Extinction rate of a population with dormancy

Each site of an infinite chain is empty (0) or holds a particle (active, A, or dormant, D). Strings of adjacent sites change as follows:
A → 0 at rate 1
A → D at rate 2
D → A at rate 0.25
A0 → AA and 0A → AA at rate 2 each
D → 0 at rate 0.5
AD → AA and DA → AA at rate 0.25 each
Bound the gap α above the empty state: the supremum of the rates at which the mean particle number decays exponentially from every finite start.

Bounds are rounded outwards (lower ones down, upper ones up). The percentage width comes from the printed bounds.

Let [w] count the occurrences of a pattern w, with * for any site, and let a prime denote the expected rate of change. Empty sites can be eliminated, as in [A0] = [A] − [AA] − [AD]. Then
[A]′ = [A] + 0.25[D] − 4[AA] − 1.75[AD] − 1.75[DA]
[D]′ = 2[A] − 0.75[D] − 0.25[AD] − 0.25[DA]
[AA]′ = 4[A] − 10[AA] − 1.5[AD] − 1.5[DA] + 4[A*A] − 4[AAA] − 3.5[ADA]
[AD]′ = 2[AA] − 4[AD] + 0.25[DD] + 2[A*D] − 2[AAD] − 0.25[ADA] − 1.75[ADD]
[DA]′ = 2[AA] − 4[DA] + 0.25[DD] − 0.25[ADA] + 2[D*A] − 2[DAA] − 1.75[DDA]
[DD]′ = 2[AD] + 2[DA] − 1.5[DD] − 0.25[ADD] − 0.25[DDA]

Lower bounds. These equations need not close. It is enough to find a combination F, at least a multiple of the particle number, with F′ ≤ −γF in every finite configuration; then α ≥ γ.
- F = 8[A] + [D] has F′ = 10[A] + 1.25[D] − 32[AA] − 14.25[AD] − 14.25[DA]. On the configurations A, D, AA, AD, DA, DD, −F′/F is −1.25, −1.25, 0.75, 0.33, 0.33, −1.25. In general −F′ + 1.25F = 32[AA] + 14.25[AD] + 14.25[DA] ≥ 0, which does not show decay.
- F = 100[A] + 49[D] − 55[AA] − 35[AD] − 35[DA] − 14[DD] = 44[A] + 35[D] + 35[0A] + 14[0D] + 21[A0] + [AA] has F′ = −22[A] − 11.75[D] + 10[AA] + 7.25[AD] + 7.25[DA] + 3.5[DD] − 220[A*A] − 70[A*D] + 220[AAA] + 70[AAD] + 210[ADA] + 64.75[ADD] − 70[D*A] + 70[DAA] + 64.75[DDA]. On the configurations A, D, AA, AD, DA, DD, −F′/F is 0.22, 0.24, 0.23, 0.23, 0.23, 0.24. In general −F′ − 0.22F = 0.55[D] + 2.1[AA] + 0.87[AD] + 0.87[DA] + 0.42[0D0] + 0.42[0DD] + 220[A0A] + 70[A0D] + 9.58[ADA] + 5.25[ADD] + 70[D0A] + 4.83[DDA] ≥ 0, so α ≥ 0.22.

Upper bounds. Ending the process once its particles span more than 2 sites only speeds the decay. The shapes A, D, AA, AD, DA, DD then have the generator G = [[−7,2,4,0,0,0], [0.25,−0.75,0,0,0,0], [2,0,−10,2,2,0], [0.5,1,0.5,−6,0,2], [0.5,1,0.5,0,−6,2], [0,1,0,0.25,0.25,−1.5]]. The vector f = (15, 24, 12, 21, 21, 38) has −Gf = (9, 14.25, 6, 12.5, 12.5, 22.5) ≤ 0.600f, so α ≤ 0.600. Widths 1, 2, 3, 5, 7 with f optimized give 0.671, 0.593, 0.507, 0.385, 0.328 (the last in 2 s).

An F with F′ ≥ −γF likewise gives α ≤ γ. Linear programs over the patterns up to each length, verified in integers, give:
length | α ≥ | α ≤ | seconds
1 | fails (≈ −1.3) | 0.558 | 0.2
2 | 0.237 | 0.426 | 0.2
3 | 0.274 | 0.365 | 0.3
4 | 0.281 | 0.332 | 0.8
5 | 0.282 | 0.314 | 9.7

So 0.282 ≤ α ≤ 0.314, a width of 10% of the upper bound. Of the lengths tried, 2 is the first to prove exponential extinction.